Frustrating spins 1/2 on a polyhedron of 14 triangles and 1 quadrilateral

All 10 sites have spin s = 1/2. H = Σ J Sᵢ·Sⱼ over 23 bonds:
J = 1 on 1–10, 2–7, 2–9, 2–10, 3–7, 4–5, 4–7, 4–10, 5–6, 6–7, 6–10, 7–8, 8–9, 8–10
J = x on 1–2, 1–4, 2–3, 3–4, 5–7, 5–10, 6–8, 7–9, 9–10
As x rises from 0, bound the first point x* at which the ground state's total spin changes.

Bounds are rounded outwards (lower ones down, upper ones up), and the intercepts and slopes of the states' lines are rounded up. Percentages come from the printed bounds.

Write H = A + xB. For x ≤ 0, Lieb–Mattis applies to the sublattices {1,2,3,4,6,8} and {5,7,9,10}, of spins 6×1/2 = 3 and 4×1/2 = 2, so S = 1. Let E be the lowest energy with S = 1, and F that of the other 5 sectors. Certified diagonalization (<0.1 s) gives, at x = 0:
S | multiplets | energy ≥ | slope ⟨B⟩ ≤
0 | 42 | −4.897 | 1.015
1 | 90 | −5.186 | 1.812
2 | 75 | −4.212 | 1.714
3 | 35 | −2.787 | 1.259
4 | 9 | −0.119 | 1.769
The one sector left out has energy ≥ 3.499.

Split B into solvable pieces, with S(…) summing spins:
  S(1,3)·S(2,4) ≥ −1×(1 + 1) = −2
  S(5,9)·S(7,10) ≥ −1×(1 + 1) = −2
  S₆·S₈ ≥ −(1/2)×(1/2 + 1) = −0.75
So B ≥ −2 − 2 − 0.75 = −4.75. By Weyl, F ≥ −4.897 − 4.75x while E's state at x = 0 gives E ≤ −5.185 + 1.812x, so x* ≥ 0.288/6.562 ≥ 0.0438.

E and F are concave, so they lie above their chords and below their states' lines ⟨A⟩ + x⟨B⟩. The spin holds while one of E's lines is under F's chords, and has changed once one of F's lines is under E's chords. A coarse scan first finds the spin changed at x = 1, so start there.
x = 1: E ≥ −4.663 with line −1.863 − 2.798x, and F ≥ −5.058 (S = 0) with line −1.016 − 4.041x.
  −5.185 + 1.812x minus F's chord is −0.288 at 0 and 1.685 at 1, so x* ≥ 1×0.288/1.973 ≥ 0.14.
  −1.016 − 4.041x minus E's chord is 4.17 at 0 and −0.394 at 1, so x* ≤ 1×4.17/4.564 ≤ 0.92.
x = 0.5: E ≥ −4.469 with line −4.863 + 0.791x, and F ≥ −4.451 (S = 0) with line −4.8 + 0.702x.
  −5.185 + 1.812x minus F's chord is −0.288 at 0 and 0.172 at 0.5, so x* ≥ 0.5×0.288/0.46 ≥ 0.31.
  −1.016 − 4.041x minus E's chord is 1.4325 at 0.5 and −0.394 at 1, so x* ≤ 0.5 + 0.5×1.4325/1.8265 ≤ 0.90.
x = 0.4: E ≥ −4.566 with line −5.022 + 1.142x, and F ≥ −4.526 (S = 0) with line −4.847 + 0.805x.
  [0, 0.4] is safe: at worst, at 0.4, −4.565 < −4.526.
  [0.4, 0.5] is safe: at worst, at 0.5, −4.467 < −4.451.
  −4.863 + 0.791x minus F's chord is −0.0165 at 0.5 and 0.986 at 1, so x* ≥ 0.5 + 0.5×0.0165/1.0025 ≥ 0.50.
x = 0.7: E ≥ −4.393 with line −4.365 − 0.038x, and F ≥ −4.341 (S = 0) with line −4.588 + 0.355x.
  −4.863 + 0.791x minus F's chord is −0.0165 at 0.5 and 0.0317 at 0.7, so x* ≥ 0.5 + 0.2×0.0165/0.0482 ≥ 0.56.
  −1.016 − 4.041x minus E's chord is 0.5483 at 0.7 and −0.394 at 1, so x* ≤ 0.7 + 0.3×0.5483/0.9423 ≤ 0.88.
x = 0.6: E ≥ −4.4096 with line −4.6364 + 0.3783x, and F ≥ −4.3867 (S = 0) with line −4.7213 + 0.558x.
  [0.5, 0.6] is safe: at worst, where two of E's lines meet at 0.2266/0.4127, −4.428 < −4.420.
  [0.6, 0.7] is safe: at worst, at 0.6, −4.409 < −4.387.
  −4.365 − 0.038x minus F's chord is −0.0506 at 0.7 and 0.655 at 1, so x* ≥ 0.7 + 0.3×0.0506/0.7056 ≥ 0.72.
x = 0.8: E ≥ −4.4172 with line −4.0498 − 0.4591x, and F ≥ −4.3256 (S = 0) with line −1.7914 − 3.1676x.
  [0.7, 0.8] is safe: at worst, at 0.7, −4.391 < −4.341.
  −4.0498 − 0.4591x minus F's chord is −0.09148 at 0.8 and 0.5491 at 1, so x* ≥ 0.8 + 0.2×0.09148/0.64058 ≥ 0.828.
  −1.7914 − 3.1676x minus E's chord is 0.09172 at 0.8 and −0.296 at 1, so x* ≤ 0.8 + 0.2×0.09172/0.38772 ≤ 0.848.
x = 0.86: E ≥ −4.4534 with line −3.8023 − 0.7569x, and F ≥ −4.526 (S = 0) with line −1.5146 − 3.5015x.
  −3.8023 − 0.7569x minus F's chord is −0.08222 at 0.8 and 0.072766 at 0.86, so x* ≥ 0.8 + 0.06×0.08222/0.154986 ≥ 0.8318.
  −1.5146 − 3.5015x minus E's chord is 0.1014 at 0.8 and −0.07249 at 0.86, so x* ≤ 0.8 + 0.06×0.1014/0.17389 ≤ 0.8350.

So 0.8318 ≤ x* ≤ 0.8350. The width is 0.38% of the lower end, and Weyl's bound reached 5.3% of that end. To first order in x, S = 0 would cross at (−4.897 + 5.186)/(1.812 − 1.015) ≈ 0.363. Classical spins start to cant near 0.333. Further diagonalization finds a ground state with S = 0 at x = 0.837, 1, 1.5, 2, 3, 5 and 10.